12 repelling beads joined by 11 springs into a tree

Classical beads a to l move in three dimensions. Each of the springs ab, bc, cd, cj, cl, de, dg, di, ef, gh, jk has the energy r²/2, and each of the 66 pairs of beads adds 1/r², r being their distance. Springs can cross. Enclose the lowest energy E₀.

Bounds are rounded outwards (lower ones down, upper ones up), the best c down, and energies in other dimensions up. Unless stated otherwise, gaps come from the printed bounds, and shares of the gap are rounded so that they add up.

For any w > 0, 1/r² ≥ m(w) − wr²/2 with m = √(2w), and equality at w = 2/r⁴. Giving each pair a weight w leaves Σ m(w) plus a quadratic form in the positions, with the matrix Ω = L − L(w), where L is the springs' graph Laplacian and L(w) that of the weights. So Ω ⪰ 0 proves E₀ ≥ Σ m(w).

Equal weights. The degrees are 1, 2, 4, 4, 2, 1, 2, 1, 1, 2, 1, 1, and det(λ − L) = λ(λ − 2)(λ² − 3λ + 1)²(λ² − 5λ + 3)(λ⁴ − 9λ³ + 21λ² − 14λ + 2). Its lowest nonzero root, 0.195476, must cover the eigenvalue 12w of L(w), so w = 0.01628 (rounded down) and E₀ ≥ 11.90.

Paths. There are 11, 16, 21, 14, 4 pairs at graph distances D = 1, 2, 3, 4, 5. Try w = c/D⁴. By Cauchy–Schwarz a pair's r² is at most D times the sum of r² along a shortest path, so it loads each spring there by c/D³, shared equally among such paths. The loads, divided by c, are
cd: 1 + 6/8 + 13/27 + 12/64 + 4/125 = 2.451
bc cj de dg: 1 + 4/8 + 7/27 + 6/64 + 2/125 = 1.869
cl di: 1 + 3/8 + 5/27 + 2/64 = 1.5914
ab ef gh jk: 1 + 1/8 + 3/27 + 4/64 + 2/125 = 1.3146
Loads up to 1 keep Ω ⪰ 0, so c ≈ 0.4080. The unrounded c gives m ≈ 0.9033, 0.2258, 0.1004, 0.0565, 0.0361 and E₀ ≥ 16.59. Testing Ω directly allows c = 0.5602, for 19.44.

Free weights. E is convex in the Gram matrix of the beads, so its minimum in 11 dimensions is easy to find, and its unrounded distances give the best w, here rounded down.
pairs | D | r | w | m | r in 3D
ab ef gh jk | 1 | 1.277 | 0.751 | 1.2256 | 1.28
bc cj de dg | 1 | 1.469 | 0.429 | 0.9263 | 1.47
cd | 1 | 1.689 | 0.246 | 0.7014 | 1.70
cl di | 1 | 1.366 | 0.573 | 1.0705 | 1.36
ac ck df dh | 2 | 2.745 | 0.0352 | 0.2653 | 2.75
bd ce cg dj | 2 | 2.738 | 0.0355 | 0.2665 | 2.77
bj eg | 2 | 2.300 | 0.0714 | 0.3779 | 2.26
bl ei gi jl | 2 | 2.174 | 0.0895 | 0.4231 | 2.16
ci dl | 2 | 2.508 | 0.0505 | 0.3178 | 2.52
ad cf ch dk | 3 | 3.902 | 0.00862 | 0.1313 | 3.94
aj bk eh fg | 3 | 3.382 | 0.0152 | 0.1744 | 3.33
al fi hi kl | 3 | 3.249 | 0.0179 | 0.1892 | 3.24
be bg ej gj | 3 | 3.647 | 0.0113 | 0.1503 | 3.42–4.10
bi el gl ij | 3 | 3.387 | 0.0152 | 0.1744 | 3.24
il | 3 | 3.233 | 0.0183 | 0.1913 | 3.68
ae ag bf bh ek fj gk hj | 4 | 4.704 | 0.00408 | 0.0903 | 4.36–5.33
ai fl hl ik | 4 | 4.440 | 0.00514 | 0.1014 | 4.24
ak fh | 4 | 4.264 | 0.00604 | 0.1099 | 4.17
af ah fk hk | 5 | 5.654 | 0.00195 | 0.0624 | 5.09–6.58
Ω has the diagonal 0.149, 0.562, 2.114, 2.114, 0.562, 0.149, 0.562, 0.149, 0.103, 0.562, 0.149, 0.103, and exact elimination finds only the positive pivots 0.149, 0.146, 0.308, 1.00, 0.375, 0.003, 0.07, 0.0006, 0.0009, 0.01, 0.0004. So E₀ ≥ 21.728. Weights of 14 digits (0.01 s) give 21.740, and with the best of 150 descents in 3D,
21.740 ≤ E₀ ≤ 21.790.

Relative to the upper bound, the gap is 45% with equal weights, 24% with paths, 11% with the best c and 0.23% with free weights. The relaxed optimum spans 5 dimensions (numerically), with Σx² = 37.0, 11.7, 11.7, 3.21, 3.19 along its principal axes. The trial has Σx² = 40.3, 22.5, 5.53. Of the gap, from unrounded values, 0.9% is the quadratic form Ω, and the tangents lose 99.1%, led by the rows of ae (32.4%), be (22.2%) and af (17.8%). The best energies found in 1D (34.308) and in 2D (22.354) obey the same bound.